Weighted clusters for the transverse-field Ising ferromagnet on the square-octagon lattice, J = (−1, −0.2), h = 2

Spins 1/2 with Pauli matrices X, Y, Z sit on the infinite square-octagon lattice (4.8²). Its 2D cell has four sites (A1 to A4), and A4(0,−1) is A4 shifted by (0,−1) cells. Each cell's six bonds form two symmetry classes:
class 1, J₁ = −1: A1–A2, A1–A3, A2–A4, A3–A4 (making squares)
class 2, J₂ = −0.2: A1–A4(0,−1), A2–A3(1,0) (making dimers)
H = Σ J ZᵢZⱼ − h Σ Xᵢ counts each bond once, with h = 2. Bound the ground-state energy per site, e.

Bounds are rounded outwards (lower ones down, upper ones up), and a tiny safety margin can shift even round values. Gaps and percentages come from the printed numbers.

Let z₁, z₂ be the means of ⟨ZZ⟩ over each class and x that of ⟨X⟩ over the sites. Then e = −z₁ − 0.1 z₂ − 2x. A site's X term anticommutes with its half of its bonds, of norm 1.1. Their squares add, so e ≥ −√(2² + 1.1²) ≥ −2.2826.

Any state bounds e from above. These repeat a unit along the given cell vectors, perhaps with commuting or disjoint gates on top, so that interval arithmetic can evaluate them on the infinite lattice.
optimized unit | repeated by | e ≤
four unentangled spins | (1,0) (0,1) | −2.0090
four spins with 6 commuting gates exp(−iθSᶻSᶻ), one a bond, in local axes | (1,0) (0,1) | −2.1201
one 8-site cluster | (1,1) (1,−1) | −2.1365
one 8-site cluster joined by two 4-site gates | (1,1) (1,−1) | −2.1383

For Anderson's cluster bound, spread one cell's total couplings, −4 for z₁, −0.4 for z₂ and −8 for x, over the matching terms in a cluster, to make an operator W. Averaged over its symmetry copies, ⟨W⟩ = 4e in the ground state, so e ≥ λ/4 for its lowest eigenvalue λ. The weights can be tuned, and other terms added with weights that cancel over equivalent places, since neither changes that average. These are six of 44 clusters tried with tuned weights, each the best trade-off of bound and simplicity in its size range, except IV, picked as a weaker contrast:
I, A1 with its three neighbours and one further site: A1, A4(0,−1), A2, A3, A4
II, A1 with its three neighbours and two further sites: A1, A4(0,−1), A2, A3, A4, A1(0,1)
III, a class-1 square with its four neighbours: A1, A2, A4, A3, A1(0,1), A2(−1,0), A3(1,0), A4(0,−1)
IV, an octagon: A1, A2, A3(1,0), A1(1,0), A4(1,−1), A3(1,−1), A2(0,−1), A4(0,−1)
V, a class-2 bond with its four neighbours and four further sites: A1, A4(0,−1), A2, A3, A2(0,−1), A3(0,−1), A4, A1(0,−1), A1(0,1), A4(0,−2)
VI, A1 with its three neighbours and eight further sites: A1, A4(0,−1), A2, A3, A4, A2(0,−1), A3(0,−1), A1(0,−1), A1(0,1), A2(−1,0), A3(1,0), A4(0,−2)

The table has certified lower bounds on e, with the number of free weights in brackets. The gap is from a row's best bound to the best trial state's energy, relative to that energy's magnitude, 2.1383.
cluster | sites | bonds by class | equal weights | tuned weights | added pair terms | added three-site terms | gap | seconds
I | 5 | 4+1 | −2.1832 | −2.1448 (4) | −2.1443 (9) | −2.1443 (21) | 0.28% | 0.1
II | 6 | 4+2 | −2.2233 | −2.1431 (2) | −2.1422 (5) | −2.1422 (10) | 0.18% | 0.3
III | 8 | 4+4 | −2.3101 | −2.1405 (1) | none free | none free | 0.10% | 0.4
IV | 8 | 4+4 | −2.2393 | none free | none free | none free | 4.7% | <0.1
V | 10 | 8+3 | −2.1811 | −2.1416 (5) | −2.1397 (18) | −2.1397 (65) | 0.065% | 2
VI | 12 | 8+5 | −2.2227 | −2.1399 (14) | −2.1390 (80) | not run | 0.033% | 46
On VI, tuned weights close 98% of the gap from −2.2227 and added pair terms 1.1%. The 6 sites of II beat the 8 of IV by 0.0971.

Number the sites of I from 1 to 5. Each row's terms share its weight evenly.
for | terms | equal weight | mean in a ground state of that W | tuned weight
z₁ | 1–3, 1–4 | −2 | 0.387 | −2.9
z₁ | 3–5, 4–5 | −2 | 0.385 | −1.1
z₂ | 1–2 | −0.4 | 0.141 | −0.4
x | 1 | −1.6 | 0.861 | −3.9
x | 2 | −1.6 | 0.989 | 0
x | 3, 4 | −3.2 | 0.869 | −3.4
x | 5 | −1.6 | 0.869 | −0.7
Equal weights let x be 0.861 on site 1 but 0.989 on the equivalent site 2. Tuning gives these two terms the weights −3.9 and 0, and both means become 0.912 in a mixture of the tuned W's lowest states. With these rounded weights, interval Cholesky factorization proves W ≥ −8.5790, so e ≥ −2.1448.

The best lower bound is the table's entry for VI with added pair terms, whose certificate isn't printed. So −2.1390 ≤ e ≤ −2.1383. Quantum Monte Carlo on 1024 sites at temperature 1/10 gives an uncertified −2.1388 ± 0.0005.

Retuning cluster III, without added terms, at other values of h gives these bounds, beside its uncertified means:
h | e ≥ | z₁ | z₂ | x
0.5 | −1.1576 | 0.95 | 0.94 | 0.23
1 | −1.3463 | 0.73 | 0.64 | 0.55
1.5 | −1.7008 | 0.44 | 0.21 | 0.83
2.5 | −2.6087 | 0.22 | 0.06 | 0.95
3 | −3.0889 | 0.18 | 0.04 | 0.97
4 | −4.0654 | 0.13 | 0.03 | 0.98
Used as a trial state at another h, the original ground state has energy e + (−x)(h − 2), which can't be below that row's bound. Since e ≤ −2.1383, h = 2.5 gives x ≤ (−2.6087 + 2.1383)/(−0.5) ≤ 0.941 and h = 1.5 gives x ≥ (−1.7008 + 2.1383)/0.5 ≥ 0.875.